Lower bounds from spin-reflection positivity for a complete bipartite graph of 3 and 6 sites in the Hubbard model

The nine sites have one orbital each, and the 18 bonds are 3–4, 1–4, 1–5, 1–6, 1–7, 1–8, 1–9, 2–4, 2–5, 2–6, 2–7, 2–8, 2–9, 3–5, 3–6, 3–7, 3–8 and 3–9. The Hamiltonian is H = −t Σ hᵢⱼ + U Σ nᵢ↑nᵢ↓, where hᵢⱼ = Σσ (c†ᵢσ cⱼσ + h.c.) hops along a bond. Here t = 1 and U = 12, so energies are in units of t.

E(M) is the lowest energy of this finite lattice model with nine electrons and Sᶻ = M, that is, with total spin at least M. We certify these energies and the spin gap.

Bounds are rounded outwards (lower ones down, upper ones up), unless marked ≈. Differences and percentages come from the printed numbers.

Sites 4, 5, 6, 7, 8 and 9 form one sublattice, against three in the other, and we start from half the difference, M = 3/2. Exchange particles and holes for the down spins, with a sign on one sublattice. A state becomes an 84×84 matrix W, indexed by the occupations a of six up electrons and b of six down holes. H acts as L(W) = TW + WT + D∘W, where T is the spinless hopping, ∘ multiplies entries, and D(a, b) = 72 − 12a·b. The cross term is minus a Gram matrix.

Replacing a Hermitian W by |W| can't raise that term and changes no other, so some lowest state has W₀ ⪰ 0 (Lieb). If W ≻ 0 and L(W) ⪰ eW, then E(3/2) tr(W₀W) = tr(W₀L(W)) ≥ e tr(W₀W). This matrix form of Barta's bound needs only 84×84 factorizations for 7,056 amplitudes. The one-electron levels are ±4.243 and 0 (seven times). W = 1 has L(W) = 2T, so the lowest six give e ≈ 2×(−4.243) = −8.486. The best determinant found gives −2.75127 and a converged Lanczos vector −3.05115. Errors below are measured from the latter, as shares of the correlation energy between the two, 0.29988.

The matrix exp(−βT) is a projected spin-density-wave state, and multiplying its entries by exp(−gD), a Gutzwiller factor, keeps it positive. With tr W² = 1 and δ = 10⁻⁷ added to the diagonal, the largest e and the Rayleigh quotient bracket E(3/2) (a dash is below −100):

β | g = 0 | g = 0.05 | g = 0.1 | g = 0.2 | g = 0.3
0.07 | [−5.6, −1.9] | [−6.8, −1.2] | [−7.6, −0.7] | [−8.2, −0.2] | [−8.4, 0.0]
0.15 | [−5.2, −2.73] | [−5.4, −2.14] | [−6.8, −1.3] | [−8.0, −0.4] | [−8.4, −0.1]
0.2 | [−11.5, −2.65] | [−4.7, −2.50] | [−6.4, −1.6] | [−7.9, −0.5] | [−8.3, −0.1]
0.4 | [−79, −0.8] | [−6.5, −2.75] | [−5.8, −2.45] | [−7.8, −0.9] | [−8.4, −0.3]
0.7 | [–, 1.2] | [−12.0, −2.23] | [−5.9, −2.70] | [−8.0, −1.2] | [−8.5, −0.4]
1.5 | [–, 2.0] | [−15, −1.8] | [−6.1, −2.72] | [−8.1, −1.3] | [−8.6, −0.4]

The best lower bound here, at β = 0.2 and g = 0.05, errs by 550%, and the best upper bound, at β = 0.4 and g = 0.05, by 100%. Lanczos vectors grown from W = 1 needn't be positive, so δ is tuned for their lower bounds.

steps | least eigenvalue of W | δ | E(3/2) ≥ | error | E(3/2) ≤ | error
4 | 0.05 | 0.01 | −3.98 | 310% | −2.805 | 82%
8 | 0.03 | 0.01 | −4.09 | 346% | −2.975 | 25%

After 12 Lanczos steps, W's eigenvalues begin 0.781, 0.143, 0.143, 0.143 and 0.143. With δ = 10⁻⁷ it proves −3.05116 ≤ E(3/2) ≤ −3.05115, in 0.01 s. Other sectors go the same way.

M | size of W | free electrons | E(M) ≥ | E(M) ≤ | E(M) − E(M − 1)
1/2 | 126 | −8.486 | −3.0512 | −3.0511 | –
3/2 | 84 | −8.486 | −3.0512 | −3.0511 | [−0.0001, 0.0001]
5/2 | 36 | −8.486 | −2.6026 | −2.6025 | [0.4485, 0.4487]
7/2 | 9 | −8.486 | −1.8167 | −1.8166 | [0.7858, 0.7860]
9/2 | 1 | 0.000 | 0.0000 | 0.0000 | [1.8166, 1.8167]

So E(3/2) belongs to a quartet, no state lies more than 0.0001 below it, and the lowest state of higher spin is 0.4485 to 0.4487 above it, against 0.000 for free electrons.